Ground-state bootstrap of coupled anharmonic modes

On the whole of ℝ², with ħ = 1, H = ½(p_x² + p_y²) + V and
  V = 0.5x² + 0.1x⁴ + y² + 2x²y² + 0.5xy.
Bound the ground energy E₀ on both sides.

Bounds, including derived ones, are rounded outwards (lower ones down, upper ones up). Widths and growth factors come from the printed numbers, and keep two significant digits.

The ground state is invariant under (x, y) → (−x, −y). The partial derivatives of V are
  V_x = 0.4x³ + 4xy² + x + 0.5y
  V_y = 4x²y + 0.5x + 2y
Stationarity, ⟨[H, O]⟩ = 0, gives
  O = xp_x: ⟨p_x²⟩ = 0.4⟨x⁴⟩ + 4⟨x²y²⟩ + ⟨x²⟩ + 0.5⟨xy⟩
  O = yp_y: ⟨p_y²⟩ = 4⟨x²y²⟩ + 0.5⟨xy⟩ + 2⟨y²⟩
  O = xp_y − yp_x: 3.6⟨x³y⟩ − 4⟨xy³⟩ + 0.5⟨x²⟩ + ⟨xy⟩ − 0.5⟨y²⟩ = 0
So E₀ = ⟨ε⟩, with ε = 0.3x⁴ + 6x²y² + x² + xy + 2y².

Every state has ⟨O†O⟩ ≥ 0, and the ground state also has ⟨O†[H, O]⟩ ≥ 0, as O cannot lower its energy. For O = ∂_x + W, with a polynomial W, these are ⟨P⟩ ≥ 0 and ⟨N⟩ ≥ 0, where
  P = xV_x + W² − W_x, N = ½V_xx − 2WV_x + 0.5|∇W|², and likewise in the other variables.

From below:
  O = ∂_x + 1.1x + 0.1y: P₁ = 0.4x⁴ + 4x²y² + 2.21x² + 0.72xy + 0.01y² − 1.1
  O = ∂_y + 0.1x + 1.4y: P₂ = 4x²y² + 0.01x² + 0.78xy + 3.96y² − 1.4
  ε − 0.5P₁ − 0.5P₂ = 0.1x⁴ + 2x²y² − 0.11x² + 0.25xy + 0.015y² + 1.25
This equals 1.2 + 0.015y² + vᵀGv, where the positive pivots of G's Gaussian elimination show that it is a sum of squares:
  v = (xy, x², 1), G = [2, 0, 0.125; 0, 0.1, −0.055; 0.125, −0.055, 0.05], pivots ≈ 2.0, 0.10, 0.012
Hence E₀ ≥ 1.2.

From above:
  O = ∂_x + 0.7x + 0.3y + 0.1x³ + 2.2xy²: P₃ = 0.01x⁶ + 0.44x⁴y² + 4.84x²y⁴ + 0.54x⁴ + 0.06x³y + 7.08x²y² + 1.32xy³ + 1.19x² + 0.92xy − 2.11y² − 0.7
  O = ∂_x + 1.5x + 0.1y + 0.1x³ + 0.4xy²: N₄ = −0.08x⁶ − 1.12x⁴y² − 3.2x²y⁴ − 1.355x⁴ − 0.18x³y − 12.36x²y² − 1.2xy³ + 0.08y⁴ − 1.95x² − 1.62xy + 2.5y² + 1.63
  O = ∂_y + 0.2x + 0.9y + 1.8x²y: P₅ = 3.24x⁴y² + 0.72x³y + 7.24x²y² − 1.76x² + 0.86xy + 2.81y² − 0.9
  O = ∂_y + 0.1x + 1.6y + 0.4x²y + 0.1y³: N₆ = −3.2x⁴y² − 0.8x²y⁴ + 0.08x⁴ − 1.2x³y − 13.96x²y² − 0.1xy³ − 0.355y⁴ + 2.54x² − 1.92xy − 5.92y² + 2.285
  −ε − 0.54P₃ − 0.66N₄ − 0.97P₅ − 0.78N₆ = 0.0474x⁶ − 0.1452x⁴y² + 0.1224x²y⁴ + 0.2403x⁴ + 0.324x³y + 2.2004x²y² + 0.1572xy³ + 0.2241y⁴ − 0.6296x² + 0.2358xy − 0.6187y² − 1.6071
This equals −2.08 + Σ vᵀGv:
  v = (y², xy, x², 1), G = [0.2241, 0.0786, 0.25, −0.30935; 0.0786, 1.6124, 0.162, 0.1179; 0.25, 0.162, 0.3023, −0.3348; −0.30935, 0.1179, −0.3348, 0.4729], pivots ≈ 0.22, 1.6, 0.020, 0.014
  v = (xy², x³, x), G = [0.1224, −0.0726, 0.044; −0.0726, 0.0474, −0.031; 0.044, −0.031, 0.04], pivots ≈ 0.12, 0.0043, 0.019
Hence E₀ ≤ 2.08.

Give weight 1 to x and y and weight 2 to each momentum. Both conditions, for all O up to a total weight, and stationarity, for products of two such O, form a semidefinite program in the moments. Its least and greatest ⟨H⟩ bound E₀, and its duals are checked exactly. The width between the bounds is relative to the zero-point energy, E₀ − min V ≈ 1.47.

constraints | free moments | lower | upper | width | seconds
⟨V⟩ with position moments only | 8 | −0.0001 | none | — | 0.05
weight 2, without ⟨O†[H, O]⟩ ≥ 0 | 7 | 1.21 | none | — | 0.07
weight 2 (8 operators) | 7 | 1.21 | 2.10 | 0.61 | 0.09
weight 3 (16 operators) | 15 | 1.4652 | 1.488 | 0.016 | 0.1
weight 4 (30 operators) | 24 | 1.466921 | 1.46723 | 2.1×10⁻⁴ | 0.2
weight 5 (50 operators) | 39 | 1.46693774 | 1.46693812 | 2.6×10⁻⁷ | 0.8

Trial states give E₀ ≤ 1.487 (Hartree product) and E₀ ≤ 1.46693779 (44 oscillator states a variable). The bootstrap's upper bound passes the first at weight 4.

With constraints left out at weight 4, each bound's distance from the opposite end of the best interval, [1.46693774, 1.46693779], grows by the factor in brackets:

restriction | lower | upper
no product of two momenta | 1.46682 (×7.0) | 1.46725 (×1.1)
no O above weight 2 mixes variables | 1.450 (×1000) | 1.524 (×200)
⟨O†O⟩ only without momenta | 1.24 (×14000) | 1.512 (×150)
no O of weight 4 acts on x | 1.46640 (×32) | 1.488 (×72)
no O of weight 4 acts on y | 1.46657 (×22) | 1.481 (×48)

The same constraints bound other means. The further columns are uncertified.

mean of | certified at weight 4 | a loose optimum at weight 2, without ⟨O†[H, O]⟩ ≥ 0 | Hartree product state
x² | [0.32942, 0.32995] | 0.47 | 0.32
y² | [0.28674, 0.28711] | 0.36 | 0.28
xy | [−0.02112, −0.02073] | −0.043 | 0 within 10⁻⁴
x⁴ | [0.32244, 0.32302] | 0.22 | 0.30
p_x² | [0.77321, 0.77363] | 0.54 | 0.79

O = x − 0.42y − 0.01x³ + 0.06x²y − 0.11xy² has zero mean, ⟨O[H, O]⟩ ≤ 0.5397 and ⟨O²⟩ ≥ 0.3667, so E₁ − E₀ ≤ 1.472 (diagonalization gives 1.468). The variance of x is at least 0.329, so the dipole sum rule makes its polarizability at least 4 × 0.329² ≥ 0.432. The harmonic approximation min V + ½Σω, with min V ≈ 0 and ω ≈ 0.89, 1.49, gives 1.19, which is provably too low.